A Delsarte–Yudin test of the axes through an extended cyclic code of length 27 and dimension 7 over GF(3) as a ground state of 1/r⁴ on ℝP⁵³

N = 2187 undirected axes in ℝ⁵⁴ act as classical particles. Two at an angle θ have the distance r = sin θ. The energy E sums 1/r⁴ over all 2390391 pairs, and E₀ is its minimum. The candidate is the axes through the sequences of length 26 over GF(3) that obey the linear recurrence with characteristic polynomial z⁷ + 2z⁶ + z⁴ + z³ + 1, each followed by its sum, with each symbol replaced by a vertex of an equilateral triangle centred at 0 and the whole vector normalized.

Bounds are rounded outwards (lower ones down, upper ones up). Unlike other decimals, differences from a bound (also as percentages) use its printed value.

Words that differ in w places have the inner product 1 − (1/18)w. The code is linear, and listing it gives each word's partners as 702 at w = 15, 780 at w = 18, 702 at w = 21, 2 at w = 27. For axes these inner products are squared.

With t = cos²θ, a pair has f(t) = 1/(1 − t)². The zonal polynomials of ℝP⁵³ are P₁ = (54t − 1)/53, P₂ = (3248t² − 336t + 3)/2915, P₃ = (14384t³ − 3480t² + 174t − 1)/11077, P₄ = (1047552t⁴ − 444416t³ + 52080t² − 1680t + 7)/653543, … Decimals are calculated from unrounded values, and then rounded.
t | partners n | f | P₁ | P₂ | P₃ | P₄
0 | 780 | 1 | −1/53 | 3/2915 | −1/11077 | 7/653543
1/36 | 1404 | 1296/1225 | 1/106 | −62/47223 | 4247/32300532 | −1.2827×10⁻⁵
1/4 | 2 | 16/9 | 25/106 | 122/2915 | 199/44308 | −10/653543
So E/N = ½ Σ n f = 12507478/11025. The candidate's structure factors S_k = 1 + Σ n P_k are S₁ = 0, S₂ = 377/8745, S₃ = 671833/598158, S₄ = 0.99031, so it's a 1-design. Any configuration's S_k are sums of squares, and for h = Σ c_k P_k,
2E/N = 2187c₀ − h(1) + Σ n (f − h) + Σ_(k≥1) c_k S_k.
A bound needs h ≤ f and c₁, c₂, … ≥ 0.

Interpolating f at its own 0, 1/36, 1/36, 1/4, 1/4 gives Newton coefficients 1, 2556/1225, 138672/42875, 265536/42875, 461568/42875, and h = 1.0404054 + 2.3292667 P₁ + 3.8774253 P₂ + 5.7533365 P₃ + 6.7163008 P₄. It proves E₀/N ≥ 1127.824, and misses the candidate by (c₂S₂ + c₃S₃ + c₄S₄)/2 ≈ 6.64.

In an ideal 2-design, the 2186 partners would have Σt = 79/2, Σt² = 131/112. Radau quadrature puts them at 0 and the root of 4424t − 131, that is at 0, 0.0296, with weights 852.05, 1333.95. Let h touch f nearby. The divided differences of f at 0, 1/30, 1/30 are
order 0: 1, 900/841, 900/841
order 1: 1770/841, 54000/24389
order 2: 80100/24389
Newton's products expand as
t = 1/54 + (53/54) P₁
t(t − 1/30) = 17/45360 + (3233/46980) P₁ + (2915/3248) P₂
So h = 1.0402056 + 2.2916744 P₁ + 2.9475492 P₂. The slack f − h = (900/24389)t(t − 1/30)²(118 − 89t)/(1 − t)² is nonnegative on [0, 1). Hence E₀/N ≥ (2187c₀ − h(1))/2 ≈ (2187 × 1.0402056 − 5281/841)/2, and
1134.325 ≤ E₀/N ≤ 1134.466.

These bounds differ by 0.141, which is 5.2% of the 2.71 saved over random positions. Of the slack, 1.9% comes from t = 1/36, 52.7% from t = 1/4 and 45.4% from S₂.

Lower degrees give 1133.59 (degree 1, contacts at 0.018).